The Hartree–Fock weight in fumaronitrile, from energy moments

Fumaronitrile, C₄H₂N₂, is the planar all-trans zigzag CH(CN)–CH(CN), numbered 1 to 2 in that order, with C3–N4 on C1 and C5–N6 on C2. Its chain bonds lie in the yz plane at ±30° to +y, with the even atoms towards +z, and all its angles are 120° (180° at a triple bond), with the zigzag continued by the CN on C1 and the CN on C2. Its bonds, and their symmetric copies, are C1–C2 = 1.35, C1–C3 = 1.43, C3–N4 = 1.16 and C–H = 1.09 Å. Ĥ is the Coulomb Hamiltonian of 6 π electrons (34 more are frozen) in 6 orbitals: π₁² π₂² π₃² of Hartree–Fock (RHF) in cc-pVDZ, and the 3 virtual π combinations closest to the STO-3G space. Its rounded integrals define a finite-basis problem, not the continuum one. Energies are in mEh, with totals counted from E(RHF) = −261.513 Eh. The Fock levels are π₁ −565 (20% each on C1 and C2), π₂ −516 (25% each on C3 and C5), π₃ −410 (27% each on C1 and C2), π₄ 104 (30% each on C1 and C2), π₅ 324 (27% each on C3 and C5) and π₆ 399 (20% each on C3 and C5). Percentages are uncertified weights of orbitals on atoms and, below, of vectors in excitations i → a of the RHF determinant (only the largest are listed).

ψ is the lowest of 92 ¹Ag states (in C₂h), with energy E₀. Bound w = |⟨Φ|ψ⟩|², for the RHF determinant Φ, from its Lanczos coefficients a_k (diagonal) and b_k, which encode its energy moments, and a sharp floor under the second level. Bounds are rounded outwards. Widths are taken from the printed bounds; other table entries, intermediate steps and diagnostics use unrounded values.

As exceptions, (V/D)², the share of the variance and the share of the slack come from the printed numbers.

The second ¹Ag level (34% π₂ → π₄), rounded down, is β = 271. A verified Cholesky factorization of Ĥ − β plus a rank-one term proves that only ψ lies below it (this step needs the whole matrix, and is not timed below). So w is Φ's whole weight below 271. These are the heaviest excitations in ψ, each with the norm V and mean energy D of its part of ĤΦ, and the first-order weight (V/D)² (all uncertified):
excitation | coupling V | energy D | (V/D)² | weight in ψ
π₃² → π₄² | 74 | 570 | 0.017 | 0.021
π₁ π₃ → π₄ π₆ | 98 | 1156 | 0.0072 | 0.015
π₂ π₃ → π₄ π₅ | 78 | 963 | 0.0066 | 0.012
π₁ π₂ → π₅ π₆ | 85 | 1567 | 0.0029 | 0.0069
π₁ π₂ → π₄ π₅ | 73 | 1214 | 0.0036 | 0.0052

Their V² make up 50% of the variance, b₁² = 259.69². With a₁ = 0, Cantelli's inequality gives w ≥ 271²/(271² + 259.69²) ≈ 0.521. Next, a₂ = 861.67, so the Ritz values are 430.835 ∓ √(430.835² + 259.69²) = −72.21 and 933.88. As E₀ is below the first, averaging (Ĥ − 933.88)² in Φ gives w ≤ (259.69² + 933.88²)/1006.09² ≈ 0.929 (Gauss). For the other side, the pivots of the Lanczos matrix minus β start from d₁ = −271, with d₂ = 861.67 − 271 + 259.69²/271 = 839.5. Closing the chain with a* = β + b₂²/d₂ = 271 + 374.05²/839.5 = 437.7 makes β an eigenvalue, with the levels −96.8, 271 and 1125.1 (Gauss–Radau) and the lowest eigenvector (1, −0.3727, 0.2609). No spectrum with these moments has less weight below β (Chebyshev–Markov–Stieltjes), so w ≥ 1/(1 + 0.3727² + 0.2609²) ≈ 0.828.

Repeating this for 7 steps (0.6 ms to find a_k and b_k), the lowest levels also enclose E₀ (Lehmann, Ritz). The last column uses the uncertified w = 0.90216:
k | a_k | b_k | d_k | a* | E₀ ≥ | E₀ ≤ | w ≥ | w ≤ | width/(1 − w)
1 | 0 | 260 | −271 | 22 | −248.9 | 0 | 0.521 | 1 | 4.9
2 | 862 | 374 | 840 | 438 | −96.8 | −72.2 | 0.828 | 0.929 | 1.0
3 | 1442 | 568 | 1004 | 592 | −83.2 | −79.4 | 0.889 | 0.910 | 0.21
4 | 1522 | 765 | 930 | 900 | −81.55 | −80.62 | 0.8984 | 0.9050 | 0.067
5 | 1793 | 600 | 894 | 673 | −81.16 | −80.98 | 0.9014 | 0.9030 | 0.016
6 | 1492 | 682 | 818 | 839 | −81.090 | −81.048 | 0.90200 | 0.90243 | 0.0044
7 | 1533 | 676 | 694 | 930 | −81.077 | −81.066 | 0.90213 | 0.90226 | 0.0013

At k = 3, 63% of the slack is in the lower bound, whose spectrum puts 0.040 at 271. The true second level has 0.0030, and the heaviest excited levels have 0.023 at 498 (47% π₃ → π₅), 0.012 at 746 (21% π₁ π₃ → π₄²) and 0.017 at 758 (22% π₂² → π₄²), uncertified. Lowering β to 95 or −11 would leave w ≥ 0.847 or 0.654. Knowing E₀ = −81.07 would give Eckart's w ≥ 271/352.07 ≈ 0.769, and Gordon's w ≤ 1/(1 + (81.07/259.69)²) ≈ 0.912, and then [0.889, 0.905] at k = 2, [0.9002, 0.9027] at k = 3 and [0.90169, 0.90229] at k = 4.

Varying C1–C2, with new orbitals each time:
C1–C2 | b₁ | a₂ | b₂ | β | w ≥ (Cantelli) | w at k = 2 | w later | heaviest excitation
1.20 Å | 259 | 907 | 363 | 329 | 0.616 | [0.864, 0.935] | [0.9148, 0.9179] at k = 4 | 1.4% π₂ π₃ → π₄ π₅
1.35 Å | 260 | 862 | 374 | 271 | 0.521 | [0.828, 0.929] | [0.9014, 0.9030] at k = 5 | 2.1% π₃² → π₄²
1.50 Å | 260 | 824 | 394 | 223 | 0.423 | [0.781, 0.923] | [0.8801, 0.8835] at k = 5 | 3.8% π₃² → π₄²
1.60 Å | 261 | 803 | 408 | 196 | 0.360 | [0.743, 0.920] | [0.8621, 0.8672] at k = 5 | 5.3% π₃² → π₄²

So w falls at each step from 1.20 Å to 1.60 Å.